Lowest energy at 3 flux quanta per cell in a hexagonal lattice with plane group p3m1

A spinless charge in the infinite plane has H = (−i∇ − A)² + V, with

V = −0.05 C₁ − 0.05 C₂ − 0.05 C₃
C₁ = cos x + cos y + cos(x − y)
C₂ = sin x − sin y − sin(x − y)
C₃ = cos(2x − y) + cos(x − 2y) + cos(x + y)

The coordinates are the phases bᵢ·r of the cell's reciprocal basis, so ∇² = ∂x² + ∂x∂y + ∂y², with energies in units of ħ²b₁²/2m. Reciprocal vectors G = (h, j) have integer entries, and |G|² = h² + hj + j². Lengths are in units of 1/b₁. The field B = curl A is uniform, and B times the cell's area is 2π × 3. Bound the bottom E₀ of the spectrum.

Bounds are rounded outwards (lower ones down, upper ones up) unless marked ≈, and the factors exp(−X/2) and √(1 − exp(−X)) below are rounded up. Percentages come from the printed numbers.

The cell's area is 4π²/√0.75, so B ≈ 0.41349667, and without V the Landau levels are (2n + 1)B. Term by term V ≥ −(0.05×3 + 0.05×3 + 0.05×3) = −0.45, and subdividing the cell proves V ≥ v = −0.301. Hence E₀ ≥ B + v ≥ 0.1124. By the diamagnetic inequality, E₀ is also at least its value with no field, which plane waves put above −0.0090. To mix the two, let K = (−i∇ − A)² ≥ B and write H = 0.8K + (0.2K + V). The bracket is at least the bottom of −0.2∇² + V, which plane waves put above −0.0478. So E₀ ≥ 0.8B − 0.0478 ≥ 0.2829, better than either.

Let P project on the lowest Landau level. It turns a wave exp(iG·r) into exp(−X/2) times a unitary, with X = |G|²/2B. These are the waves of V and V²:

wave | G² | sum of coefficients' sizes ≤ | X | exp(−X/2) ≤
C₁ | 1 | 3 | 1.21 | 0.547
C₂ | 1 | 3 | 1.21 | 0.547
C₃ | 3 | 3 | 3.628 | 0.164
C₄ = cos 2x + cos 2y + cos(2x − 2y) | 4 | 3 | 4.837 | 0.090
C₅ = sin 2x − sin 2y − sin(2x − 2y) | 4 | 3 | 4.837 | 0.090
C₆ = cos(3x − 2y) + cos(3x − y) + cos(2x − 3y) + cos(2x + y) + cos(x − 3y) + cos(x + 2y) | 7 | 6 | 8.46 | 0.015
C₇ = sin(3x − 2y) − sin(3x − y) + sin(2x − 3y) − sin(2x + y) − sin(x − 3y) + sin(x + 2y) | 7 | 6 | 8.46 | 0.015
C₈ = cos 3x + cos 3y + cos(3x − 3y) | 9 | 3 | 10.9 | 0.005
C₉ = cos(4x − 2y) + cos(2x − 4y) + cos(2x + 2y) | 12 | 3 | 14.5 | 0.001

So ‖PVP‖ ≤ 0.15×0.547 + 0.15×0.547 + 0.15×0.164 = 0.1887. Each wave leaks out of the level with amplitude √(1 − exp(−X)), so the squared coupling to higher levels is at most (0.15×0.838 + 0.15×0.838 + 0.15×0.987)² ≤ 0.1596. It's also at most ‖PV²P‖, and
V² = 0.01125 + 0.005 C₁ + 0.0075 C₃ + 0.005 C₄ − 0.0025 C₅ + 0.0025 C₆ − 0.0025 C₇ + 0.0025 C₈ + 0.00125 C₉
makes that at most 0.01125 + 0.015×0.547 + 0.0225×0.164 + 0.015×0.09 + 0.0075×0.09 + 0.015×0.015 + 0.015×0.015 + 0.0075×0.005 + 0.00375×0.001 ≤ 0.0257. The two blocks of H are at least B − 0.1887 ≥ 0.22479 and 3B + v ≥ 0.93949. The 2×2 matrix with that diagonal and squared coupling 0.0257 gives E₀ ≥ 0.1904, which is no improvement. From above, the level's Gaussian state damps each wave by exp(−X). Centred at (0, 0)π, where C₁ ≈ 3.00, C₂ ≈ 0 and C₃ ≈ 3.00, it gives E₀ ≤ 0.3648.

The unitaries for (1, 0) and (0, 1) commute up to exp(±2πi × 1/3), so they reduce to 3×3 clock and shift matrices, times phases exp(iθ₁) and exp(iθ₂). Now let P keep N levels. At each θ, Ritz's method gives an upper bound. Any E < (2N + 1)B + v is a lower one if no eigenvalue falls below it on subtracting [PV²P − (PVP)²]/[(2N + 1)B + v − E] (Schur). The best state's energy is stationary in θ, so a grid of half-spacing δ misses it by at most ½Σ|V(G)|(|h| + |j|)²δ² ≈ 0.762δ², an allowance that the lower bounds include.

N | (2N + 1)B + v | E₀ ≥ | E₀ ≤ | width/(B − E₀) | allowance for θ | time
1 | 0.94 | 0.3258 | 0.3434 | 23% | 0.00029 | 0.6 s
2 | 1.77 | 0.3351 | 0.3418 | 8.9% | 3.2×10⁻⁵ | 0.8 s
4 | 3.42 | 0.33801 | 0.33837 | 0.48% | 3.5×10⁻⁶ | 1.0 s
8 | 6.73 | 0.338109 | 0.338140 | 0.041% | 3.5×10⁻⁶ | 1.5 s
20 | 16.65 | 0.3381138 | 0.3381174 | 0.0048% | 3.5×10⁻⁶ | 4.4 s

So 0.3381138 ≤ E₀ ≤ 0.3381174, and the lattice lowers the energy by between 0.0753792 and 0.0753829. The lowest level's upper bound alone finds 93% of the proved 0.0753792. At other fields:

flux quanta | B | E₀ | B − E₀
0 | 0 | [−0.0090, −0.0089] | [0.0089, 0.0090]
2 | 0.27566 | [0.2165, 0.2167] | [0.0589, 0.0592]
3 | 0.41349667 | [0.3381138, 0.3381174] | [0.0753792, 0.0753829]
6 | 0.82699 | [0.7110, 0.7112] | [0.1157, 0.1160]